The saturation field of a spin-(1, ½) Heisenberg strip with two sites, one pentagon and one hexagon per cell

Each cell n ∈ ℤ has spins aₙ and bₙ of lengths 1 and ½ (ħ = 1), and

H = H₀ − h Sᶻ_total, with H₀ = Σₙ [aₙ·aₙ₊₁ + aₙ·bₙ₊₁ + bₙ·aₙ₊₂].

Bracket h_sat, the least h at which the polarized state is a ground state.

Upper bounds are rounded up.

The polarized state has ⟨H₀⟩ = 1 + 2 × 1/2 = 2 per cell. A magnon (one spin lowered by a step) of momentum k costs an eigenvalue of h + T, where the Hermitian matrix T has

T_aa = −3 + 2 cos k, T_bb = −2, T_ab = 0.5√2 (e^(ik) + e^(−2ik)).

With u = cos k, det(h + T) = h² + 2uh − 5h − 4u³ − u + 5. This is h(h − 3) at k = 0 and (h − 5)(h − 2) at k = π. Over all k, the largest root in h occurs at k ≈ 0.837π. Below it a magnon lowers the energy, so h_sat ≥ h₁ = (85 + 11√22)/27 ≈ 5.059058.

For each spin let ν = s − Sᶻ and β = S⁺/√(2s). Then, summing the quadratic form over sites, H = const + β†(h + T)β + V, with

V = Σₙ [ν(aₙ)ν(aₙ₊₁) + ν(aₙ)ν(bₙ₊₁) + ν(bₙ)ν(aₙ₊₂) + (h − 3) ν(aₙ)(ν(aₙ) − 1)/2].

Every part is nonnegative at h₁, so h_sat = h₁ exactly.

For comparison, H is the sum of the translates of

K = (1/2) (a₁·a₂ + a₂·a₃) + a₁·b₂ + b₁·a₃ − h[(1/3) (aᶻ₁ + aᶻ₂ + aᶻ₃) + (1/2) (bᶻ₁ + bᶻ₂)],

whose polarized state lies below all its states with 1, 2, 3 and 4 magnons beyond h ≈ 5.5811, 4.974, 4.351 and 3.732 respectively (no larger number needs more than the highest of these), so h_sat ≤ 5.582. Adding to K the best terms that cancel between translates gives 5.05906.

With coupling g on bₙ·aₙ₊₂, the cluster a₁…b₃ confirms each h₁ as h_sat to 0.00001:

g | h₁ | reached at
−1 | 2 + √6 ≈ 4.4495 | k = π
0.25 | (47 + 3√89)/16 ≈ 4.7064 | k = π
0.5 | (25 + √177)/8 ≈ 4.7880 | k = π
1.5 | 5.5586 | k ≈ 0.779π
2 | 6.1552 | k ≈ 0.754π
3 | 7.4754 | k ≈ 0.732π